Certified correlations of the spin-(3/2, 5/2, ½) Heisenberg strip of corner-sharing triangles with pendant spins

Each cell n ∈ ℤ has spins aₙ, bₙ and cₙ of lengths 3/2, 5/2 and ½ (ħ = 1), and

H = Σₙ [aₙ·bₙ + bₙ·aₙ₊₁ + aₙ·aₙ₊₁ + bₙ·cₙ].

Bound the mean of O = cₙ·aₙ₊₁, averaged over n, in every ground state, and then other correlations.

Bounds are rounded outwards (lower ones down, upper ones up). Widths come from the printed bounds.

The spectrum of O runs from −1.25 to 0.75. A matrix-product state of bond dimension χ = 48 has energy at most U = −8.6494 per cell. A ground state of H is a trial state for H + tΣₙO, so if that operator's energy is at least L(t), then t⟨O⟩ ≥ L(t) − U.

For t = 1, that operator is the sum of the translates of

K = 0.7 a₁·b₁ + 0.3 a₂·b₂ + b₁·a₂ + a₁·a₂ + b₁·c₁ + c₁·a₂.

The lowest sectors of K begin at −8.029 for total spin 3/2, −8.7663 for 5/2 and −8.529 for 7/2. So ⟨O⟩ ≥ (−8.767 + 8.6494)/1 ≥ −0.118.

Averaged over translations, any state's density matrix on the consecutive sites c₁, a₂, b₂, c₂, a₃, b₃, c₃ (written c₁…c₃) has equal marginals on its first and last four spins. Minimizing the energy over all such matrices, at round values of t picked with hindsight from the optimization below, gives:

t | L(t) | ⟨O⟩
−20 | −23.595 | ≤ 0.748
−10 | −16.116 | ≤ 0.747
−5 | −12.402 | ≤ 0.751
0.5 | −8.593 | ≥ 0.112
1 | −8.406 | ≥ 0.243
2 | −8.658 | ≥ −0.005

With t optimized for each side (in places only coarsely), and shown rounded, the interval closes as follows. Each row rests on separate certificates, which are not printed. At infinite t, H drops out, which leaves a bound on O alone, such as an end of its spectrum. Any |t| of 100 or more is also shown as infinite. Widths are fractions of the operator's spectral range.

best cluster tried of each length, by L(0) | L(0) | best t found (lower, upper) | ⟨O⟩ | width | time
a₁…a₂ | −9.50001 | 1.477, −∞ | −0.524 to 0.75 | 64% | 0.5 s
a₁…b₂ | −8.891 | 0.749, −∞ | 0.111 to 0.75 | 32% | 0.4 s
a₁…c₂ | −8.877 | 0.9788, −∞ | 0.244 to 0.75 | 25% | 0.9 s
c₁…c₃ | −8.870 | 0.974, −11 | 0.244 to 0.747 | 25% | 3 s

Without any U, c₁…c₃ allows −1.25 to 0.75; with U = −6.62499 (χ = 1), −0.985 to 0.75; with U = −8.063 (χ = 2), −0.241 to 0.75; with U = −8.539 (χ = 4), 0.137 to 0.75; with U = −8.621 (χ = 8), 0.215 to 0.749.

The same method bounds other means. The last two columns, from the density matrix that gives L(0) and from the trial state, are uncertified.

operator | spectral range | proved on c₁…c₃ | width | at L(0) | trial state
aₙ·bₙ | 9 | −4.740 to −2.469 | 25% | −3.834 | −4.070
aₙ·aₙ₊₁ | 6 | −0.856 to 1.825 | 45% | 0.611 | 1.184
bₙ·cₙ | 3 | −1.75 to −1.345 | 14% | −1.693 | −1.693
(aₙ·bₙ)² | 27.5 | 11.048 to 23.450 | 45% | 17.522 | 18.843
cₙ·aₙ₊₁ | 2 | 0.244 to 0.747 | 25% | 0.603 | 0.639
cₙ·bₙ₊₁ | 3 | −1.431 to 0.177 | 54% | −0.766 | −0.796
bₙ·bₙ₊₁ | 15 | 0.098 to 5.959 | 39% | 3.857 | 4.007
cₙ·cₙ₊₁ | 1 | −0.062 to 0.249 | 31% | 0.145 | 0.147
aₙ·bₙ₊₁ | 9 | −3.659 to 2.586 | 69% | −0.615 | −1.256

These averages over n have consequences. The spins bₙ and cₙ are entangled for at least some n, as −1.345 < −1.25, the limit for separable states. The signs of ⟨aₙ·aₙ₊₁⟩, ⟨cₙ·bₙ₊₁⟩, ⟨cₙ·cₙ₊₁⟩ and ⟨aₙ·bₙ₊₁⟩ stay open.